A lower bound on the ³D° energy of Sn⁴⁴⁺, starting from three moments of the distance between electrons

In Sn⁴⁴⁺, N = 6 electrons move around a fixed nucleus of charge Z = 50. In atomic units their nonrelativistic Hamiltonian is H = Σ h_i + Σ 1/r_ij, with h = −½∇² − Z/r and the second sum over the 15 pairs. We bound E, the lowest energy with total spin S = 1, orbital angular momentum L = 2 and odd parity, in the continuum and not just in a basis set. H conserves those and the z components of S and L, so we fix them all. States and levels of H always mean those of this sector. Working is shown rounded, but the final bounds have been verified in interval arithmetic from the exact integrals. Bounds on E are rounded outwards, and the windows between them come from the printed numbers. Some other working uses unrounded values, so its last digits may not match, and a number printed as zero may only be small.

Shells and pairs
The levels of h are −Z²/2n², which is −1250 for the K shell (1s) and −312.5 for the L shell (2s and 2p). Call everything orthogonal to them external, or X. There h ≥ −Z²/18 = −138.9. The lowest occupation of the shells is K²L⁴, with a one-electron energy of −(3/2)Z² = −3750. Its only ³D° term comes from the configuration 1s² 2s 2p³.

The mean of any function of r₁₂ in a pair state is a combination of the direct and exchange radial integrals F^k and G^k of its k-th Legendre component. For Z = 1 these are:
integral | r₁₂ | 1/r₁₂ | 1/r₁₂²
F⁰(1s,1s) | 35/16 | 5/8 | 2/3
F⁰(1s,2s) | 1007/162 | 17/81 | 0.09007
G⁰(1s,2s) | −896/19683 | 16/729 | 512/10935
F⁰(1s,2p) | 2549/486 | 59/243 | 0.08833
G¹(1s,2p) | −896/2187 | 112/2187 | 256/3645
F⁰(2s,2s) | 2167/256 | 77/512 | 4/105
F⁰(2s,2p) | 2001/256 | 83/512 | 17/420
G¹(2s,2p) | −837/256 | 45/512 | 3/56
F⁰(2p,2p) | 1815/256 | 93/512 | 11/210
F²(2p,2p) | −165/256 | 45/512 | 2/21

They scale as 1/Z, Z and Z². Here are the pair states at Z = 50, with the mean number of pairs that the ³D° term has in each.
pair | number | integrals | ⟨r₁₂⟩ | ⟨1/r₁₂⟩ | ⟨1/r₁₂²⟩
1s² ¹S | 1 | F⁰ | 0.04375 | 31.25 | 1667
1s2s ¹S | 1/2 | F⁰ + G⁰ | 0.1234 | 11.59 | 342.2
1s2s ³S | 3/2 | F⁰ − G⁰ | 0.1252 | 9.396 | 108.1
1s2p ¹P° | 3/2 | F⁰ + (1/3)G¹ | 0.1022 | 12.99 | 279.4
1s2p ³P° | 9/2 | F⁰ − (1/3)G¹ | 0.1076 | 11.29 | 162.3
2s² ¹S | 0 | F⁰ | 0.1693 | 7.520 | 95.24
2s2p ¹P° | 1/2 | F⁰ + (1/3)G¹ | 0.1345 | 9.570 | 145.8
2s2p ³P° | 5/2 | F⁰ − (1/3)G¹ | 0.1781 | 6.641 | 56.55
2p² ¹S | 0 | F⁰ + (2/5)F² | 0.1366 | 10.84 | 226.2
2p² ³P | 3/2 | F⁰ − (1/5)F² | 0.1444 | 8.203 | 83.33
2p² ¹D | 3/2 | F⁰ + (1/25)F² | 0.1413 | 9.258 | 140.5
The pairs 2s² ¹S and 2p² ¹S have the same symmetry. The element between them, −G¹(2s,2p)/√3, is 0.03775 for r₁₂ and −2.537 for 1/r₁₂.

The upper bound
Summed over the pairs, the repulsion is 31.25 + (1/2)·11.59 + (3/2)·9.396 + (3/2)·12.99 + (9/2)·11.29 + (1/2)·9.570 + (5/2)·6.641 + (3/2)·8.203 + (3/2)·9.258 = 169.0, so the hydrogenic state has the energy −3581.0. With Z − q in place of Z in its orbitals, it has −(3/2)(Z² − q²) + 3.380(Z − q). That is least at q = 1.13, and gives E ≤ −3582.9. Hydrogenic orbitals with the separate charges 49.6 for 1s, 48.4 for 2s and 47.4 for 2p, made orthogonal in order of n, give E ≤ −3584.2.

A first lower bound
Bazley's inequality says that 1/r₁₂ ≥ Π(Π r₁₂ Π)⁻¹Π for any projector Π on pair states. For each pair we may choose Π according to where the other electrons are, since that commutes with everything that acts on the pair. Take Π to project on the KK, KL or LL pair states, whichever makes the number of K electrons 2. The resulting Hamiltonian conserves the occupation of the shells. With two K electrons, each pair within the K and L shells keeps a repulsion of 1/⟨r₁₂⟩. The exception is 2s² ¹S with 2p² ¹S, whose 2 × 2 matrix has to be inverted. That gives them 6.295 and 7.799, with −1.739 between them. All other pairs keep nothing.

In K²L⁴ the repulsion kept is 22.86 + (1/2)·8.103 + (3/2)·7.985 + (3/2)·9.788 + (9/2)·9.291 + (1/2)·7.433 + (5/2)·5.614 + (3/2)·6.926 + (3/2)·7.078 = 134.1, which gives an energy of −3615.9. In K²L³X, the K and L electrons must have spin 1/2 or 3/2. Of such terms, 1s² 2s² 2p with 1s² 2p³ ²P° keeps the least repulsion, 22.86 + 8.103 + 3·7.985 + (1/2)·9.788 + (3/2)·9.291 + 6.295 + (1/2)·7.433 + (3/2)·5.614 = 92.2 in 1s² 2s² 2p, likewise 100.8 in 1s² 2p³, and −1.4 between them. The lower eigenvalue of that matrix is 92.0. In the same way, each other occupation that occurs in the sector has a floor under its energy.
occupation | one-electron energy ≥ | lowest term | repulsion kept | floor
K²L³X | −3576.4 | 1s² 2s² 2p with 1s² 2p³ ²P° | 92.0 | −3484.4
K²L²X² | −3402.8 | 1s² 2s² with 1s² 2p² ¹S | 60.8 | −3342.0
KL⁵ | −2812.5 | – | 0 | −2812.5
KL⁴X | −2638.9 | – | 0 | −2638.9
KL³X² | −2465.3 | – | 0 | −2465.3
L⁵X | −1701.4 | – | 0 | −1701.4
L⁴X² | −1527.8 | – | 0 | −1527.8
Of the remaining occupations that symmetry doesn't rule out, K²LX³ has the lowest floor, −3190.3.
Every floor is higher, so E ≥ −3615.9.

Spending the spare energy
The other occupations have energy to spare, and we can trade it for more repulsion in the lowest one. Write V = 1/r₁₂, W = Π(Π r₁₂ Π)⁻¹Π and Q = 1 − Π. Bazley's inequality loses Δ = ΠVΠ − W. For any operator Y, expanding (1 − r₁₂Y)†V(1 − r₁₂Y) ≥ 0 gives V ≥ Y + Y† − Y†r₁₂Y. With Y = (1 − τ)W + τVΠ, that is V ≥ ΠVΠ − (1 − τ)²Δ + τ(QVΠ + ΠVQ). The last term takes the pair out of Π, and we remove it by completing a square with any κ > 0:
V ≥ ΠVΠ − (1 − τ)²Δ − τ²σ²/κ − κQ, where σ² = ΠV²Π − (ΠVΠ)².
The best τ is Δκ/(Δκ + σ²), which recovers τΔ. In return, a pair that is outside Π now attracts with strength κ. We use this only where the other electrons' shells are those of K²L⁴ less a pair in Π, with its own κ and τ for KK, KL and LL pairs, and keep Bazley's inequality elsewhere.

For example, 1s2p ³P° has Δ = 11.29 − 1/0.1076 = 2.00 and σ² = 162.3 − 11.29² = 34.9. For small κ a class of pairs recovers about κΔ²/σ². Q can be divided as well. Let a pair with both electrons external pay κ′ in place of κ. If σ′² is the share of σ² that comes from such states, then σ²/κ becomes (σ² − σ′²)/κ + σ′²/κ′. Finding σ′² takes further exact integrals, beyond the three moments. Summed over the pairs:
pairs | Δ | σ² | σ′² | Δ²/σ²
KK | 8.39 | 690 | 479 | 0.10
KL | 17.6 | 457 | 169 | 0.68
LL | 8.82 | 164 | 87.7 | 0.47

Each other occupation pays for every pair whose removal leaves the same shells as removing a pair from K²L⁴. Its spare energy, the height of its floor above −3615.9, has to cover both that payment and the gain in the bound.
occupation | spare energy | payment
K²L³X | 131.4 | 2κ_KL + 3κ_LL
K²L²X² | 273.9 | κ′_LL
KL⁵ | 803.4 | 5κ_KK + 10κ_KL
KL⁴X | 977.0 | κ_KK + 4κ_KL
KL³X² | 1151 | κ′_KL
L⁵X | 1914 | 5κ_KK
L⁴X² | 2088 | κ′_KK

The occupation with the least to spare for each payment is K²L³X. A unit of its spare energy buys at first 0.68/2 = 0.34 from KL pairs or 0.47/3 = 0.16 from LL pairs, if κ′ = κ. It pays nothing for KK pairs, so only the other occupations limit κ_KK. We optimize the prices in several forms, to two digits, and note which occupation has the least left over.
form | κ_KK | κ_KL | κ_LL | κ′_KK | κ′_KL | κ′_LL | least left over | gain
all equal | 23 | 23 | 23 | 23 | 23 | 23 | K²L³X | 15.0
only KK pairs | 150 | 0 | 0 | 150 | 0 | 0 | KL⁵ | 5.4
only KK and KL pairs | 53 | 52 | 0 | 53 | 52 | 0 | KL⁵ | 15.1
only KK and LL pairs | 150 | 0 | 40 | 150 | 0 | 40 | K²L³X | 11.4
κ′ = κ in each class | 93 | 32 | 16 | 93 | 32 | 16 | KL⁵ | 18.3
all free | 91 | 32 | 14 | 2000 | 1100 | 250 | K²L²X² | 23.4

The proof
KK pairs: σ²/κ is 211/91 + 479/2000 = 2.56, so take τ = 0.77 ≈ 8.39/(8.39 + 2.56). The loss is 0.23²·8.39 + 0.77²·2.56 = 1.96.
KL pairs: σ²/κ is 287/32 + 169/1100 = 9.13, so take τ = 0.66 ≈ 17.6/(17.6 + 9.13). The loss is 0.34²·17.6 + 0.66²·9.13 = 6.02.
LL pairs: σ²/κ is 76.8/14 + 87.7/250 = 5.84, so take τ = 0.60 ≈ 8.82/(8.82 + 5.84). The loss is 0.40²·8.82 + 0.60²·5.84 = 3.51.
So K²L⁴ keeps a repulsion of 169.0 − 11.5 = 157.5, for an energy of −3592.5. After paying, the lowest other floors are −3342.0 − 250 = −3592.0 for K²L²X², −3484.4 − 2·32 − 3·14 = −3590.4 for K²L³X and −2812.5 − 5·91 − 10·32 = −3587.5 for KL⁵.

Result
−3592.5 ≤ E ≤ −3584.2. The window of 8.3 is 4.9% of the hydrogenic state's repulsion, where Bazley's inequality alone left 31.7.